Which importance score picks the best cubic operators

Example 1: AlH⁻ at 3.05 Å (doublet), in cc-pVDZ

AlH⁻, with its nuclei 3.05 Å apart along z. We keep 5 electrons in 18 localized ROHF/cc-pVDZ orbitals of the doublet, and freeze 10 core electrons. Filled in Hartree–Fock: 1 = s(Al), 2 = σ(Al–H). Half filled: 3 = px(Al). Empty: 4 = py(Al), 5 = σ*(Al–H). Outer (empty, and beyond the valence shells): 6–14 = s, px, py, pz, dxy, dyz, dz², dxz, dx²−y² on Al; 15–18 = s, px, py, pz on H.

H is the Hamiltonian in these orbitals, defined by its integrals rounded to doubles, and E₀ is its lowest doublet energy, in this finite basis and not the continuum. Energies are in millihartree, measured from the Hartree–Fock energy, rounded to −242.37330 hartree. Hartree–Fock means the solution that our iterations reach, which need not be the lowest. Bounds are proved, rounding errors included, and other numbers are only computed. The bounds are rounded outwards, and the windows between them come from the printed numbers. A solve can stop short of its optimum, usually by under 0.1 millihartree, so two solves of the same program can differ slightly.

A lower bound L comes from a semidefinite program that writes H − L as a sum of squares, plus terms that vanish at this electron number and spin. The P, Q and G conditions supply the squares O†O in which O is a sum of terms a_p a_q (P), of terms a†_p a†_q (Q), or of terms a†_p a_q and a constant (G). The T2′ condition supplies (C + u)†(C + u) + (C + v)(C + v)†, whose three-body parts cancel. Here C is a sum of cubic terms a†_p a_q a_r, and u and v are sums of single annihilators. We take the state with S_z = S, and use the terms of T2′ that change S_z by ½. The dual program minimizes the energy over one- and two-electron density matrices that give the vanishing terms a zero mean and no allowed square a negative one. No real state need have these relaxed density matrices. A square's mean is a quadratic form in its coefficients, so each condition says that this form's matrix has no negative eigenvalue. To write it, we normal-order the terms with respect to Hartree–Fock, and count distinct products of spin-orbital operators as orthonormal.

An upper bound comes from a trial state, for which we try two or more choices of orbitals and starting point, suggested by a rough solve with T2′, and keep the most promising. Apart from the bound, we compute the state's second-order perturbation correction, from a random sample of its terms if there are too many to sum.

A selected-CI trial state of about 20,000 determinants in localized orbitals gives E₀ ≤ −87.34, and second-order perturbation theory would lower its energy by less than 0.01. P, Q and G give E₀ ≥ −99.09, so the window between the bounds is 11.75 wide.

The whole T2′ matrix has rows for 18³ = 5832 index triples pqr. It gives E₀ ≥ −88.48, a window of 1.14. We now start from no triples, and add them in batches. In each round every score below proposes the remaining triples that it ranks highest, we solve with each proposal, and we keep the one that gains most. The batches' sizes are drawn at random, first as 2% to 4% of all triples and then as 45% to 90% of those that we have, and rounded to one figure. We stop once we have 97% of the whole matrix's gain, or when the next batch, before rounding, would take us past 70% of its triples. The triples pqr and prq go together, with the larger of their scores. We work out the scores with energies in hartree, and add 10⁻⁷ d_p d_q d_r to break ties. Here d_p is how far the trial state's occupation of p lies from Hartree–Fock's, plus 1 if p is half filled, and Γ_ps,qr = Σ_στ ⟨a†_pσ a†_sτ a_rτ a_qσ⟩ is the two-electron density matrix.
- median change: the median of d_p, d_q and d_r.
- relaxed Γ: the sum of Γ_ps,qr² over s in the present relaxed density matrices, for p and s different from q and r.
- trial Γ: the sum of Γ_ps,qr² over s in the trial state, for p and s different from q and r.
- discrepancy: the sum over s of the squared difference between the present relaxed Γ_ps,qr and the trial state's.
- eigenvectors: the squared coefficient of the triple in the ten lowest eigenvectors of the whole T2′ matrix at the present relaxed density matrices, each weighted by the size of its eigenvalue, and averaged over pqr and prq.
- weighted eigenvectors: the triple's diagonal element in the whole T2′ matrix at the present relaxed density matrices, times its squared coefficient in the ten lowest eigenvectors, each weighted by the size of its eigenvalue, and averaged over pqr and prq.
- random: a random number.

In order of the orbitals, d = 0.110, 0.154, 1.018, 0.050, 0.147, 0.009, 0.009, 0.002, 0.008, 0.010, 0.005, 0.009, 0.010, 0.010, 0.011, 0.001, 0.001, 0.001.

Before trying a change, we find the lowest and the fifth-lowest eigenvalue of the enlarged T2′ matrix at the present relaxed density matrices, in thousandths. A negative eigenvalue is a violation, and any above −0.05 is shown as 0. For each proposal we also give its two highest triples, and its commonest patterns. A pattern such as e†ff says that p is an empty valence orbital and q and r are filled, and h is half filled, and o is outer.

Round 1, with a batch of at most 200 triples.
score | highest triples | patterns | lowest eigenvalue | fifth
median change | (3,3,3) (2,3,3) | f†fo 13%, f†ho 13%, h†fo 13% | 0 | 0
relaxed Γ | (5,2,2) (2,5,5) | f†eo 17%, f†oo 16%, o†ff 16% | −13.6 | −2.8
trial Γ | (5,2,2) (2,5,5) | f†oo 20%, f†eo 16%, o†ff 16% | −7.0 | −1.6
discrepancy | (1,3,1) (3,3,1) | o†fe 10% | −25.9 | −10.0
eigenvectors | (1,1,1) (1,2,2) | e†fo 10%, o†fe 10% | −35.0 | −18.4
weighted eigenvectors | (1,5,5) (2,5,5) | f†eo 11%, f†oo 10% | −40.3 | −20.1
random | (3,15,9) (2,12,1) | o†oo 38%, o†fo 15% | 0 | 0
Gains (here and below, from the unrounded bounds), largest first: weighted eigenvectors 4.6, eigenvectors 3.6, relaxed Γ 1.6, discrepancy 1.4, trial Γ 0.27, median change 0.01, random 0.01.
The best proposal makes 200 triples and gives E₀ ≥ −94.47, a window of 7.13.

Round 2, with a batch of at most 200 triples.
score | highest triples | patterns | lowest eigenvalue | fifth
median change | (3,3,3) (3,4,3) | f†fo 12%, f†ho 11%, h†fo 11% | −0.9 | −0.3
relaxed Γ | (4,1,1) (3,1,1) | f†oo 26%, o†fe 13%, o†fh 11% | −1.8 | −1.2
trial Γ | (4,1,1) (10,3,1) | f†oo 26%, o†fh 14%, h†oo 10% | −2.3 | −1.1
discrepancy | (1,3,1) (1,4,1) | f†eo 12%, o†fe 12%, f†fo 10% | −2.4 | −0.8
eigenvectors | (14,14,2) (5,13,2) | o†fo 28%, o†eo 22% | −3.0 | −2.0
weighted eigenvectors | (3,10,3) (3,13,3) | f†fo 12%, e†eo 11% | −2.8 | −2.2
random | (17,18,16) (11,14,5) | o†oo 38%, o†fo 13%, o†eo 11% | −0.7 | −0.1
Gains, largest first: weighted eigenvectors 1.8, eigenvectors 1.7, relaxed Γ 1.2, trial Γ 0.98, discrepancy 0.84, median change 0.11, random 0.07.
The best proposal makes 399 triples and gives E₀ ≥ −92.64, a window of 5.30.

Round 3, with a batch of at most 300 triples.
score | highest triples | patterns | lowest eigenvalue | fifth
median change | (3,3,3) (3,4,3) | f†ho 11%, h†fo 11% | −1.2 | −0.4
relaxed Γ | (7,1,1) (13,2,1) | f†oo 31%, o†fe 11% | −2.0 | −1.0
trial Γ | (10,3,1) (1,10,4) | f†oo 27%, o†fh 10% | −1.6 | −0.7
discrepancy | (1,4,1) (2,4,2) | f†oo 18%, f†eo 10%, o†fe 10% | −2.2 | −0.9
eigenvectors | (6,9,5) (6,6,5) | o†eo 29%, o†fo 28%, o†ho 15% | −2.0 | −1.5
weighted eigenvectors | (3,8,3) (4,8,4) | o†fo 13%, o†eo 11%, o†fe 10% | −2.5 | −1.7
random | (4,13,1) (4,17,5) | o†oo 43%, o†fo 10% | −0.5 | −0.2
Gains, largest first: weighted eigenvectors 2.3, eigenvectors 1.6, relaxed Γ 1.4, discrepancy 1.2, trial Γ 0.85, median change 0.49, random 0.18.
The best proposal makes 698 triples and gives E₀ ≥ −90.37, a window of 3.03.

Round 4, with a batch of at most 400 triples.
score | highest triples | patterns | lowest eigenvalue | fifth
median change | (4,3,3) (15,3,3) | f†fo 16%, h†fo 11%, f†ho 11% | −0.4 | −0.3
relaxed Γ | (1,10,4) (1,10,3) | f†oo 28%, e†oo 12% | −0.6 | −0.4
trial Γ | (1,10,4) (1,7,6) | f†oo 21% | −0.6 | −0.3
discrepancy | (1,14,4) (1,10,3) | f†oo 20% | −0.5 | −0.3
eigenvectors | (14,13,13) (7,13,5) | o†fo 29%, o†oo 26%, o†eo 23% | −1.0 | −0.6
weighted eigenvectors | (11,2,2) (1,7,4) | o†eo 14%, o†fo 14%, o†oo 13% | −1.0 | −0.6
random | (6,15,13) (1,16,13) | o†oo 36%, o†eo 15%, o†fo 14% | −0.3 | −0.2
Gains, largest first: weighted eigenvectors 0.99, eigenvectors 0.96, relaxed Γ 0.56, trial Γ 0.54, discrepancy 0.46, median change 0.41, random 0.24.
The best proposal makes 1097 triples and gives E₀ ≥ −89.38, a window of 2.04.

Round 5, with a batch of at most 500 triples.
score | highest triples | patterns | lowest eigenvalue | fifth
median change | (4,3,3) (8,3,3) | f†fo 11%, e†fo 10% | −0.1 | −0.1
relaxed Γ | (1,10,3) (2,8,5) | f†oo 19%, o†eo 12%, o†fo 12% | −0.1 | −0.1
trial Γ | (1,14,7) (2,14,13) | f†oo 17%, o†fo 12%, e†oo 12% | −0.2 | −0.1
discrepancy | (1,14,4) (1,10,3) | f†oo 16%, o†eo 13%, o†fo 10% | −0.3 | −0.2
eigenvectors | (10,10,3) (14,10,4) | o†oo 30%, o†fo 27%, o†eo 24% | −0.5 | −0.3
weighted eigenvectors | (14,10,4) (10,14,4) | o†fo 20%, o†oo 19%, o†eo 18% | −0.5 | −0.3
random | (17,16,11) (16,5,1) | o†oo 48%, o†fo 14%, o†eo 12% | −0.1 | −0.1
Gains, largest first: eigenvectors 0.41, weighted eigenvectors 0.38, discrepancy 0.27, relaxed Γ 0.23, median change 0.21, trial Γ 0.21, random 0.13.
The best proposal makes 1597 triples and gives E₀ ≥ −88.97, a window of 1.63.

Round 6, with a batch of at most 1000 triples.
score | highest triples | patterns | lowest eigenvalue | fifth
median change | (4,3,3) (3,18,3) | o†eo 13%, o†fo 12% | −0.2 | −0.1
relaxed Γ | (1,10,3) (2,8,5) | o†oo 18%, f†oo 14%, o†eo 14% | −0.2 | −0.1
trial Γ | (1,14,7) (2,14,13) | o†oo 22%, f†oo 13%, o†fo 12% | −0.2 | −0.1
discrepancy | (1,14,4) (1,10,3) | f†oo 15%, o†oo 14%, o†eo 13% | −0.2 | −0.1
eigenvectors | (18,18,14) (18,15,14) | o†oo 36%, o†eo 24%, o†fo 21% | −0.2 | −0.1
weighted eigenvectors | (1,10,3) (5,14,2) | o†eo 15%, o†fo 15%, o†oo 13% | −0.2 | −0.2
random | (10,17,1) (7,18,17) | o†oo 51%, o†eo 11% | −0.1 | −0.1
Gains, largest first: weighted eigenvectors 0.33, relaxed Γ 0.28, discrepancy 0.26, trial Γ 0.25, eigenvectors 0.25, median change 0.24, random 0.10.
The best proposal makes 2596 triples and gives E₀ ≥ −88.64, a window of 1.30.

So 45% of the triples gain 10.45 of the possible 10.61, or 98%.

Example 2: H₇²⁺ on a triangular lattice with spacing 1.30 Å (doublet), in 6-311G

The definitions and methods carry over from above, with every symbol now referring to this example.

H₇²⁺, on the sites (0,3), (1,0), (1,1), (1,2), (2,0), (2,1), (3,0) of a triangular lattice (axes at 60°) with spacing 1.30 Å. Its nuclei are fixed at these points, in Å:
H1 0 2.32 0
H2 −1.442 −0.803 0
H3 −0.541 0.134 0
H4 0.361 1.071 0
H5 −0.18 −1.115 0
H6 0.721 −0.178 0
H7 1.082 −1.427 0
We keep all 5 electrons in 21 localized ROHF/6-311G orbitals of the doublet. Filled in Hartree–Fock: 1 = σ(H1–H4–H3), 2 = σ(H5–H6–H7). Half filled: 3 = s(H2) + s(H3) − s(H6) − s(H7). Empty: 4 = σ*(H1–H4), 5 = σ*(H2–H3–H4), 6 = σ*(H2–H5–H6), 7 = σ*(H6–H7). Outer (empty, and beyond the valence shells): 8–9 = s, s′ on H1; 10–11 = s, s′ on H2; 12–13 = s, s′ on H3; 14–15 = s, s′ on H4; 16–17 = s, s′ on H5; 18–19 = s, s′ on H6; 20–21 = s, s′ on H7.

Energies are in millihartree, measured from the Hartree–Fock energy, rounded to −2.63301 hartree.

A selected-CI trial state of about 33,000 determinants in natural orbitals gives E₀ ≤ −96.6, and second-order perturbation theory would lower its energy by less than 0.01. P, Q and G give E₀ ≥ −113.2, so the window between the bounds is 16.6 wide.

The whole T2′ matrix has rows for 21³ = 9261 index triples pqr. It gives E₀ ≥ −97.2, a window of 0.6. We now start from no triples, and add them in batches.
- least change: the least of d_p, d_q and d_r.
- occupied annihilators: how many of q and r are occupied in Hartree–Fock.
- exchange: the exchange integral (pq|qp) times d_r.
- integrals: the sum of (pq|sr)² over s ≠ r.

In order of the orbitals, d = 0.110, 0.090, 1.003, 0.058, 0.041, 0.045, 0.045, 0.001, 0.000, 0.001, 0.000, 0.001, 0.000, 0.001, 0.001, 0.001, 0.000, 0.001, 0.000, 0.001, 0.000.

Round 1, with a batch of at most 200 triples.
score | highest triples | patterns | lowest eigenvalue | fifth
least change | (3,3,3) (1,3,3) | e†fe 18%, f†fe 12% | −21.6 | −15.3
median change | (3,3,3) (1,3,3) | f†ho 14%, h†fo 14%, h†ho 14% | −11.0 | −3.6
occupied annihilators | (3,3,3) (1,3,3) | o†ff 28%, o†fh 28% | −14.6 | −6.4
exchange | (9,9,3) (11,11,3) | o†fo 14%, o†ho 14%, o†eo 13% | −7.8 | −2.0
integrals | (13,13,5) (21,21,7) | o†eo 19%, o†fo 11%, o†oo 11% | −7.7 | −2.1
relaxed Γ | (1,4,4) (4,1,1) | f†ee 16%, e†fe 12% | −16.8 | −12.5
trial Γ | (1,4,4) (4,1,1) | f†ee 16%, f†eo 15% | −15.7 | −11.4
Gains (here and below, from the unrounded bounds), largest first: least change 6.0, relaxed Γ 5.5, occupied annihilators 5.4, trial Γ 4.9, integrals 1.1, exchange 0.76, median change 0.72.
The best proposal makes 200 triples and gives E₀ ≥ −107.2, a window of 10.6.

Round 2, with a batch of at most 90 triples.
score | highest triples | patterns | lowest eigenvalue | fifth
least change | (4,7,6) (6,7,4) | e†fe 18%, e†ee 18%, e†he 16% | −11.6 | −9.0
median change | (3,5,3) (5,3,3) | h†ho 31%, o†hh 16%, f†ho 13% | −7.3 | −3.7
occupied annihilators | (5,3,3) (5,3,1) | o†fh 62%, o†hh 16%, o†ff 12% | −9.1 | −2.8
exchange | (9,9,3) (11,11,3) | o†fo 31%, o†ho 31%, e†ho 13% | −5.9 | −2.2
integrals | (13,13,5) (21,21,7) | o†eo 31%, o†fo 20%, o†oo 15% | −5.7 | −0.2
relaxed Γ | (5,1,1) (1,5,5) | f†eo 29%, o†ff 17%, f†ee 16% | −11.1 | −7.6
trial Γ | (5,1,1) (1,5,5) | f†eo 29%, f†ee 16%, o†ff 16% | −11.0 | −7.7
Gains, largest first: relaxed Γ 5.2, trial Γ 5.2, least change 5.1, occupied annihilators 3.4, median change 2.3, integrals 1.5, exchange 1.4.
The best proposal makes 290 triples and gives E₀ ≥ −102.0, a window of 5.4.

Round 3, with a batch of at most 100 triples.
score | highest triples | patterns | lowest eigenvalue | fifth
least change | (4,7,6) (6,7,4) | e†ee 51%, e†fe 24%, e†he 14% | −3.0 | −2.3
median change | (3,5,3) (5,3,3) | h†ho 28%, f†ho 18%, h†fo 18% | −1.7 | −0.9
occupied annihilators | (5,3,3) (14,3,3) | o†fh 52%, o†ff 33%, o†hh 14% | −1.0 | −0.5
exchange | (9,9,3) (11,11,3) | o†fo 28%, o†ho 28%, e†ho 14% | −1.1 | −0.6
integrals | (13,13,5) (21,21,7) | o†eo 28%, o†fo 18%, o†oo 13% | −1.4 | −0.6
relaxed Γ | (14,2,1) (18,3,1) | f†eo 38%, o†ff 16%, o†fh 16% | −1.4 | −0.9
trial Γ | (1,8,5) (4,6,6) | f†eo 40%, o†ff 18%, e†fe 12% | −1.6 | −1.0
Gains, largest first: least change 1.6, relaxed Γ 1.2, trial Γ 1.2, occupied annihilators 0.92, median change 0.76, exchange 0.73, integrals 0.67.
The best proposal makes 390 triples and gives E₀ ≥ −100.4, a window of 3.8.

Round 4, with a batch of at most 300 triples.
score | highest triples | patterns | lowest eigenvalue | fifth
least change | (3,14,3) (14,3,3) | e†eo 21%, e†fo 11%, o†fe 11% | −0.6 | −0.3
median change | (3,14,3) (14,3,3) | f†fo 24%, f†ho 19%, h†fo 19% | −1.1 | −0.6
occupied annihilators | (14,3,3) (12,3,3) | o†fh 17%, f†ho 14%, h†fo 14% | −1.0 | −0.7
exchange | (9,9,3) (11,11,3) | o†eo 23%, o†ho 20%, o†fo 19% | −0.6 | −0.4
integrals | (13,13,5) (21,21,7) | o†eo 19%, o†oo 16%, e†eo 13% | −0.5 | −0.3
relaxed Γ | (1,8,5) (14,2,1) | f†eo 45%, h†eo 16%, o†fh 13% | −1.8 | −1.0
trial Γ | (1,8,5) (14,2,1) | f†eo 48%, h†eo 15%, o†fh 13% | −1.7 | −1.0
Gains, largest first: relaxed Γ 1.8, trial Γ 1.8, occupied annihilators 1.4, median change 1.2, exchange 1.0, integrals 0.71, least change 0.59.
The best proposal makes 690 triples and gives E₀ ≥ −98.6, a window of 2.0.

Round 5, with a batch of at most 500 triples.
score | highest triples | patterns | lowest eigenvalue | fifth
least change | (3,14,3) (14,3,3) | e†eo 19% | −0.4 | −0.3
median change | (3,14,3) (14,3,3) | f†fo 22%, h†fo 11%, e†fo 10% | −0.7 | −0.3
occupied annihilators | (14,3,3) (12,3,3) | e†ho 21%, o†he 21%, f†fo 12% | −0.7 | −0.3
exchange | (9,9,3) (11,11,3) | o†ho 23%, o†eo 22%, o†fo 11% | −0.5 | −0.3
integrals | (13,13,5) (21,21,7) | o†eo 17%, e†eo 16%, o†oo 14% | −0.5 | −0.2
relaxed Γ | (2,14,4) (2,16,12) | f†oo 15%, e†fo 13%, o†fe 12% | −0.6 | −0.3
trial Γ | (2,13,4) (1,13,4) | e†fo 16%, o†fe 13%, f†oo 12% | −0.7 | −0.3
Gains, largest first: exchange 0.65, trial Γ 0.60, occupied annihilators 0.58, relaxed Γ 0.58, integrals 0.54, median change 0.53, least change 0.43.
The best proposal makes 1190 triples and gives E₀ ≥ −97.9, a window of 1.3.

Round 6, with a batch of at most 700 triples.
score | highest triples | patterns | lowest eigenvalue | fifth
least change | (3,14,3) (14,3,3) | e†eo 18%, o†eo 10% | −0.3 | −0.2
median change | (3,14,3) (14,3,3) | f†fo 15%, e†fo 15%, o†fe 15% | −0.3 | −0.1
occupied annihilators | (14,3,3) (8,3,3) | e†fo 25%, o†fe 25%, f†fo 15% | −0.4 | −0.2
exchange | (10,6,3) (5,11,1) | o†ho 18%, e†eo 14%, o†fo 11% | −0.2 | −0.1
integrals | (15,15,15) (19,19,19) | o†oo 28%, e†eo 20%, o†eo 12% | −0.2 | −0.1
relaxed Γ | (2,14,4) (1,15,7) | f†oo 17%, e†fo 16%, o†fe 13% | −0.4 | −0.2
trial Γ | (2,13,4) (1,13,4) | f†oo 17%, e†fo 17%, o†fe 12% | −0.4 | −0.2
Gains, largest first: relaxed Γ 0.40, trial Γ 0.40, occupied annihilators 0.39, median change 0.35, least change 0.34, exchange 0.31, integrals 0.26.
The best proposal makes 1889 triples and gives E₀ ≥ −97.5, a window of 0.9.

So 20% of the triples gain 15.7 of the possible 16.0, or 98%.